Casimir bounds for Cu₁₁ as a polyhedron of 2 triangles, 2 quadrilaterals and 4 pentagons

All 11 sites are Cu²⁺ (s = 1/2). H = Σ J Sᵢ·Sⱼ over 17 bonds (model values, cm⁻¹):
J = 30 on 1–2, 1–5, 2–3, 3–8, 5–6, 6–11, 8–9, 9–11
J = −10 on 1–10, 2–10, 3–4, 4–5, 4–7, 6–7, 7–8, 9–10, 10–11
Bound E₀, the lowest of its 2048 energies, by splitting H into solvable pieces.

Bounds are rounded outwards (lower ones down, upper ones up). Gaps, the slack and its shares come from the printed numbers.

If H is a sum of pieces, E₀ is at least the sum of their lowest eigenvalues. S(A) sums the spins on the sites A, so S(A)² = Σ s(s+1) + 2Σ Sᵢ·Sⱼ. Two such spins of sizes a and b, coupled to c (written a ⊗ b → c), have S(A)·S(B) = [c(c+1) − a(a+1) − b(b+1)]/2. Images are under the 4 symmetries generated by (1 2)(3 5)(6 8)(9 11) and (1 9)(2 11)(3 6)(4 7)(5 8).

Minimizing each bond, E₀ ≥ −8×30×(1/2)×(1/2 + 1) − 9×10×(1/2)×(1/2) = −202.5. That would need S₁·S(2,5) = −2×0.75 = −1.5, below its minimum −1.

A star is a site with some of its neighbours. A linear program shares the couplings among stars:
  15 S₁·S(2,5) ≥ −15×(1/2)×(1 + 1) = −15; likewise S₂·S(1,3), S₉·S(8,11) and S₁₁·S(6,9)
  15 S₃·S(2,8) ≥ −15×(1/2)×(1 + 1) = −15; likewise S₅·S(1,6), S₆·S(5,11) and S₈·S(3,9)
  −10 S₁·S₁₀ ≥ −10×(1/2)×(1/2) = −2.5; likewise S₂·S₁₀, S₉·S₁₀ and S₁₀·S₁₁
  −10 S₃·S₄ ≥ −10×(1/2)×(1/2) = −2.5; likewise S₄·S₅, S₆·S₇ and S₇·S₈
  −10 S₄·S₇ ≥ −10×(1/2)×(1/2) = −2.5
Pairs in several pieces get their full J: 2×15 = 30 on 1–2, 1–5, 3–8 (and pairs equivalent by symmetry). So E₀ ≥ −4×15 − 4×15 − 4×2.5 − 4×2.5 − 2.5 = −142.5. Triangles such as S(1,2,10)² gain nothing. Bicliques such as S(3,7)·S(4,8) gain nothing.

S(A)², S(B)² and S(A)·S(B) commute, so mixed pieces are solvable too, bonded or not:
  −5 S₄·S(1,2,3,5) + (5/4) S(1,2,3,5)² is least at 1/2 ⊗ 1 → 3/2: −5×(1/2) + (5/4)×2 = 0 [2 images]
  (75/16) S₁·S(2,4,5) + (25/32) S(2,4,5)² is least at 1/2 ⊗ 3/2 → 1: (75/16)×(−5/4) + (25/32)×(15/4) = −375/128 [4 images]
  −(5/4) S(1,5)·S(3,4) + (5/8) S(1,5)² is least at 1 ⊗ 1 → 2: −(5/4)×1 + (5/8)×2 = 0 [4 images]
  (105/32) S(1,2,3)² ≥ (105/32)×(1/2)×(3/2) = 315/128; likewise S(1,2,5)², S(6,9,11)² and S(8,9,11)²
  15 S₃·S(2,8) ≥ −15×(1/2)×(1 + 1) = −15; likewise S₅·S(1,6), S₆·S(5,11) and S₈·S(3,9)
  −10 S₁₀·S(1,2) + (5/2) S(1,2)² is least at 1/2 ⊗ 1 → 3/2: −10×(1/2) + (5/2)×2 = 0 [2 images]
  −(75/8) S₁·S₃ ≥ −(75/8)×(1/2)×(1/2) = −75/32; likewise S₂·S₅, S₆·S₉ and S₈·S₁₁
  −(85/16) S₃·S₄ ≥ −(85/16)×(1/2)×(1/2) = −85/64; likewise S₄·S₅, S₆·S₇ and S₇·S₈
  −10 S₄·S₇ ≥ −10×(1/2)×(1/2) = −5/2
Pairs in several pieces get their full J: 2×105/16 + 5 + 2×75/16 + 5/2 = 30 on 1–2; 105/16 + 5/2 + 25/16 − 5/4 − 75/8 = 0 on 1–3; 75/16 + 25/16 − 5/4 − 5 = 0 on 1–4; 15 + 105/16 + 75/16 + 5/2 + 5/4 = 30 on 1–5; 25/16 − 5/4 − 5 − 85/16 = −10 on 3–4; 5/2 − 2×5/4 = 0 on 3–5; 2×15 = 30 on 3–8 (and pairs equivalent by symmetry). Subtract the squares' s(s+1) terms, (295/4)×(3/4) = 885/16. So E₀ ≥ −4×375/128 + 4×315/128 − 4×15 − 4×75/32 − 4×85/64 − 5/2 − 885/16 = −1075/8.

Any state's mean energy bounds E₀ from above. A collinear state with 2, 5, 8, 11 down frustrates 2–10, 4–5, 7–8, 10–11 and gives −8×7.5 − 5×2.5 + 4×2.5 = −62.5. In a coupled state Sᵢ acts as gᵢS(A) (projection theorem), with g = 1 at first. Joining A to B adds the energy K times the product S(A)·S(B), where K = Σ J gᵢgⱼ over the bonds between them:
  Align S(3,9) to 1: g = 1/2.
  Align S(4,7,10) to 3/2: g = 1/3, inner bonds −10×0.25 = −2.5.
  Align S(5,11) to 1: g = 1/2.
  S(5,11) with S₆, 1 ⊗ 1/2 → 1/2: product (0.75 − 2 − 0.75)/2 = −1, K = 2×30×(1/2) = 30, energy −30; g scales by (2 − 1)/0.75 = 4/3 and −1/3.
  S₂ with S(5,6,11), 1/2 ⊗ 1/2 → 1: product (2 − 0.75 − 0.75)/2 = 0.25, K = 0, energy 0; g scales by 1/2 and 1/2.
  S₁ with S(2,5,6,11), 1/2 ⊗ 1 → 1/2: product (0.75 − 0.75 − 2)/2 = −1, K = 30×(1/2) + 30×(1/3) = 25, energy −25; g scales by (0.75 − 1)/0.75 = −1/3 and 4/3.
  S(1,2,5,6,11) with S₈, 1/2 ⊗ 1/2 → 1: product (2 − 0.75 − 0.75)/2 = 0.25, K = 0, energy 0; g scales by 1/2 and 1/2.
  S(1,2,5,6,8,11) with S(3,9), 1 ⊗ 1 → 0: product (0 − 2 − 2)/2 = −2, K = 30×(1/3)×(1/2) + 2×30×(1/2)×(1/2) + 30×(2/9)×(1/2) = 70/3, energy −140/3.
So E₀ ≤ −2.5 − 30 − 25 − 140/3 = −625/6, with S = 3/2 carried by S(4,7,10).

method | certified E₀ | relative gap to −113.75
17 bonds | ≥ −202.50 | 78%
+ 51 stars | ≥ −142.50 | 25%
+ 2 triangles | ≥ −142.50 | 25%
+ 2 bicliques | ≥ −142.50 | 25%
29 pieces as above | ≥ −134.38 | 18%
best mixed pieces found on pairs, ≤ 6 connected sites, stars or bicliques (<0.1 s) | ≥ −131.63 | 16%
SDP, ⟨O†O⟩ ≥ 0 for O linear in the spins (18 moments, <0.1 s) | ≥ −192.51 | 69%
SDP, O quadratic (288 moments, 0.1 s) | ≥ −114.52 | 0.68%
collinear | ≤ −62.50 | 45%
coupled | ≤ −104.16 | 8.4%
diagonalization (blocks ≤ 165, <0.1 s) | −113.76 to −113.75 | 0

Uncertified ⟨Sᵢ·Sⱼ⟩, averaged over images, in the ground state (coupled state in brackets): −0.427 (−0.361) on 1–2, −0.473 (−0.417) on 1–5, 0.033 (0.000) on 1–10, 0.049 (0.000) on 3–4, −0.427 (−0.500) on 3–8, 0.243 (0.250) on 4–7. The last split's slack, −113.75 + 134.375 = 20.625, divides among its pieces by how far their means in that state (from unrounded correlations) exceed their minima:
piece | mean | minimum | share with images
15 S₃·S(2,8) | −13.5 | −15 | 29%
−5.3125 S₃·S₄ | −0.26 | −85/64 | 21%
4.6875 S₁·S(2,4,5) + (25/32) S(2,4,5)² | −2.32 | −375/128 | 12%
−9.375 S₁·S₃ | −1.77 | −75/32 | 11%
−10 S₁₀·S(1,2) + 2.5 S(1,2)² | 0.96 | 0 | 9%
−5 S₄·S(1,2,3,5) + 1.25 S(1,2,3,5)² | 0.69 | 0 | 7%
−1.25 S(1,5)·S(3,4) + 0.625 S(1,5)² | 0.32 | 0 | 6%
(105/32) S(1,2,3)² | 2.71 | 315/128 | 5%
−10 S₄·S₇ | −2.43 | −2.5 | <0.5%

Diagonalization finds S = 1/2 for the ground state, not the coupled state's 3/2. It puts other total spins, led by 3/2, above −113.03, so at least 0.72 cm⁻¹ higher.